Certifying the spin gap of a C₁₀H₈ dianion with one triangle and one hexagon in the Hubbard model

The neutral parent is C₁₀H₈, with the SMILES C=C1C=CC=CC1=C1C=C1. Its 10 carbons, numbered in that order, have one π orbital each, and the 11 bonds are 1–2–…–10, 2–7 and 8–10. The Hamiltonian is H = −t Σ hᵢⱼ + U Σ nᵢ↑nᵢ↓, where hᵢⱼ = Σσ (c†ᵢσ cⱼσ + h.c.) hops along a bond. Here t = 1 and U = 4, so energies are in units of t.

For 12 π electrons in this finite lattice model, E(S) is the lowest energy with total spin S. Which spin lies lowest, and by how much?

Bounds are rounded outwards (lower ones down, upper ones up). Gaps and ratios come from the rounded numbers.

The Hückel levels are −2.3866, −1.9009, −1.2575, −1, −0.0638, 0.6832, 1, 1.2418, 1.4475 and 2.2364, so 12 free electrons close a shell below a gap of 0.3168. Atom by atom, the frontier orbitals are (0.23, −0.16, −0.36, 0.40, 0.08, −0.46, 0.23, 0.46, −0.27, −0.27) at 0.6832 and (0, 0, 0, 0, 0, 0, 0, 0, 0.71, −0.71) at 1. The table has the first four of the five possible spins.

S | multiplets | free electrons | E(S) ≤ (Lanczos vector)
0 | 13,860 | −11.85 | 0.452
1 | 20,790 | −11.53 | 0.302
2 | 8,250 | −10.23 | 0.847
3 | 1,155 | −7.78 | 2.120

The trial states suggest Δ = E(0) − E(1) ≈ 0.150, but a positive lower bound on Δ needs a lower bound on E(0) above 0.302. We minimize ⟨H⟩ over moments for which ⟨A†B⟩ is a positive semidefinite matrix, and verify the dual solution in interval arithmetic. The sector enters as ⟨A†Z⟩ = 0 for Z = Σnᵢ − 12 and the total Sᶻ − S and S⁺, which annihilate a multiplet's top state. Moments are averaged over the symmetry (9↔10). Rung 0 draws A and B from 1, cᵢσ, nᵢ, nᵢ↑nᵢ↓, cᵢ↑cᵢ↓ and the spins Sᵢ, and each later rung adds a family, all together with adjoints, spin-rotated images and i ↔ j.

rung | added | moments | seconds | E(0) ≥ | E(1) ≥ | Δ ≥ | Δ ≤
0 | – | 276 and 505 | 0.4 | −3.774 | −3.535 | −4.076 | 3.987
1 | nᵢ↓cᵢ↑ on the 10 atoms | 386 and 725 | 0.6 | −1.073 | −0.819 | −1.375 | 1.271
2 | Sᶻᵢcⱼ↑ + S⁻ᵢcⱼ↓ on the 11 bonds | 810 and 1610 | 4.0 | −0.198 | −0.102 | −0.500 | 0.554
3 | Sᶻᵢcₖ↑ + S⁻ᵢcₖ↓ on the 12 pairs i, k two bonds apart | 1608 and 3411 | 24 | −0.098 | −0.032 | −0.400 | 0.484
4 | c†ᵢσ cⱼσ′ and cᵢσ cⱼσ′ on the 11 bonds | 2016 and 4483 | 48 | −0.083 | −0.010 | −0.385 | 0.462

No rung proves Δ > 0: the last leaves 0.535 between the bounds on E(0), which is 3.6 times the expected gap. The differences of each rung's two lower bounds, −0.254, −0.096, −0.066 and −0.073 from rung 1 on, are only estimates, and rungs 1, 2, 3 and 4 have the sign opposite to the trial states'.

Fixing Sᶻ = 0 alone could never prove this order, since the triplet has such a component too. At rung 2 the bound with no condition on the spin is −0.198, against −0.198 for S = 0.

Some uncertified moments at rung 4, beside the symmetry-averaged trial states', are:

moment | S = 0, optimum | S = 0, trial | S = 1, optimum | S = 1, trial
⟨Sᶻ₁⟩ | 0.000 | 0.000 | 0.107 | 0.018
⟨Sᶻ₂⟩ | 0.000 | 0.000 | 0.003 | −0.002
⟨Sᶻ₃⟩ | 0.000 | 0.000 | 0.082 | 0.084
⟨Sᶻ₄⟩ | 0.000 | 0.000 | 0.054 | 0.057
⟨Sᶻ₅⟩ | 0.000 | 0.000 | 0.006 | −0.034
⟨Sᶻ₆⟩ | 0.000 | 0.000 | 0.116 | 0.157
⟨Sᶻ₇⟩ | 0.000 | 0.000 | −0.016 | −0.046
⟨Sᶻ₈⟩ | 0.000 | 0.000 | 0.105 | 0.108
⟨h₁₂⟩ | 1.146 | 1.183 | 1.118 | 1.223
⟨h₂₃⟩ | 0.919 | 0.927 | 0.912 | 0.851
⟨h₂₇⟩ | 0.740 | 0.701 | 0.757 | 0.704
⟨h₃₄⟩ | 1.041 | 0.966 | 1.044 | 1.087
⟨h₄₅⟩ | 1.043 | 1.118 | 1.044 | 1.062
⟨h₅₆⟩ | 1.053 | 0.992 | 1.037 | 1.006
⟨h₆₇⟩ | 0.921 | 0.901 | 0.931 | 0.954
⟨h₇₈⟩ | 1.021 | 1.139 | 0.979 | 0.991
electrons per orbital at 0.6832 | 1.085 | 1.589 | 1.034 | 1.016
electrons per orbital at 1.0000 | 0.835 | 0.395 | 0.931 | 1.000
electrons per orbital at 1.2418 | 0.316 | 0.273 | 0.329 | 0.265
electrons per orbital at 1.4475 | 0.251 | 0.264 | 0.266 | 0.205

For other values of U the first rungs give these lower bounds on Δ.

U | E(1) ≤ | E(0) ≤ | difference | rung 1 | rung 2
1 | −8.217 | −8.323 | −0.106 | −0.431 | −0.203
2 | −5.161 | −5.136 | 0.025 | −0.760 | −0.291
8 | 9.724 | 9.860 | 0.136 | −2.031 | −0.717
16 | 26.675 | 26.763 | 0.088 | −2.432 | −0.856